Nine pairs in 14 levels with a shell gap, with two bands

A grain has 14 twofold levels at ε₁, …, ε₁₄ = 0, 1, 2, 3, 4, 5, 6, 7, 8, 13, 14, 15, 16, 17. With b_i† creating a pair in level i and n_i = b_i†b_i = 0 or 1, H = Σ 2ε_i n_i − Σ G_ij b_i†b_j, where G_ij = 0.5 among odd levels, 0.25 among even ones and −0.3 between the two. Bound the lowest energy E of 18 electrons that are all paired (2,002 states).

Bounds are rounded outwards (lower ones down, upper ones up). Gaps come from the printed numbers.

The best single filling of nine levels gives E ≤ 72 − 3.5 = 68.5. Second-order perturbation theory lowers that by 0.5²/12 + 0.5²/16 + 0.5²/16 + 0.5²/20 + … (45 terms) ≈ 0.262, to 68.238, which the bounds below show to be over E. ⟨H⟩ is linear in the positive matrix P_ij = ⟨b_i†b_j⟩ of trace 9, and a single pair's energies are ≥ −0.85, 1.67, 3.43, 5.73, 7.51, …, so E ≥ 9·(−0.85) = −7.65. Yang's cap of 9·6/14 = 27/7 on P's eigenvalues gives E ≥ (27/7)·(−0.85) + (27/7)·1.67 + (9/7)·3.43 ≥ 7.57.

Projected BCS gives E ≤ 68.1719 and diagonalization gives E ≤ 68.1682, a gain of 0.3318 on the single filling, and gaps are shares of that. Minimizing ⟨H⟩ under more and more conditions that every state obeys (⪰ 0 marks a Gram matrix) gives lower bounds:
(1) P ⪰ 0, ⟨n_i⟩ ≤ 1 and Σ⟨n_i⟩ = 9 (105 moments, 30 ms): E ≥ 40.6591, gap 8291%. This optimum has |P(1,2)| = 1.00, above √((1 − ⟨n₁⟩)(1 − ⟨n₂⟩)) = √((1 − 1.00)(1 − 1.00)), which (2) forbids.
(2) Holes, ⟨b_i b_j†⟩ ⪰ 0 (105 moments, 40 ms): E ≥ 68.1658, gap 0.72%.
(3) Positive density matrices for all 91 sets of two levels (196 moments, 0.2 s): E ≥ 68.1658, no gain to these digits.
(4) ⟨n_i n_j⟩ ⪰ 0 and Σ_j ⟨n_i n_j⟩ = 9⟨n_i⟩ (196 moments, 0.3 s): E ≥ 68.1659, gap 0.69%.
(5) The 28 matrices ⟨m b_i†b_j + (1 − m) b_j b_i†⟩ ⪰ 0, with m = n_k or 1 − n_k and i, j ≠ k (196 moments, 0.4 s): E ≥ 68.1659, no gain to these digits.
(6) Both halves of (5) separately, with Σ_(k≠i,j) ⟨n_k b_i†b_j⟩ = 8 P_ij for i ≠ j (1,288 moments, 2 s): E ≥ 68.1667, gap 0.45%.
At (5), dropping (2) gives 68.1572, (3) gives 68.1658 and (4) gives 68.1658.

Some of the moments at some of these optima (uncertified), beside the trial states':
optimum | (1) | (2) | (4) | projected BCS | diagonalization
⟨n₁⟩ | 1.00 | 1.00 | 1.00 | 1.00 | 1.00
⟨n₆⟩ | 1.00 | 1.00 | 1.00 | 1.00 | 1.00
⟨n₇⟩ | 1.00 | 1.00 | 1.00 | 1.00 | 1.00
⟨n₈⟩ | 1.00 | 1.00 | 1.00 | 1.00 | 1.00
⟨n₉⟩ | 0.83 | 0.99 | 0.99 | 0.99 | 0.99
⟨n₁₀⟩ | 0.04 | 0.01 | 0.01 | 0.005 | 0.01
⟨n₁₁⟩ | 0.06 | 0.01 | 0.01 | 0.01 | 0.01
⟨n₁₂⟩ | 0.02 | 0.003 | 0.003 | 0.003 | 0.003
⟨n₁₃⟩ | 0.04 | 0.01 | 0.01 | 0.01 | 0.01
⟨n₁₄⟩ | 0.01 | 0.002 | 0.002 | 0.002 | 0.002
P(9,1) | 0.91 | 0.003 | 0.003 | 0.003 | 0.003
P(9,8) | −0.91 | −0.004 | −0.004 | −0.004 | −0.004
P(9,10) | −0.17 | −0.04 | −0.04 | −0.04 | −0.04
P(9,11) | 0.22 | 0.05 | 0.05 | 0.05 | 0.05
P(9,14) | −0.11 | −0.02 | −0.02 | −0.02 | −0.02
P's top eigenvalue | 9.00 | 1.04 | 1.04 | 1.04 | 1.04

In all, E is 68.1667 to 68.1682, with the lower bound from step (6), whose own certificate isn't printed. Other sectors are bounded by separate runs of step (6) and of the trial states. A single electron added to level 10 blocks it and brings ε = 13, for an energy of 81.2291 to 81.2299, while 9 pairs have 68.1667 to 68.1682 and 10 have 93.8084 to 93.8114. The first minus the mean of the other two, an odd–even difference, is 0.2393 to 0.2424, so an unpaired electron in this level costs energy.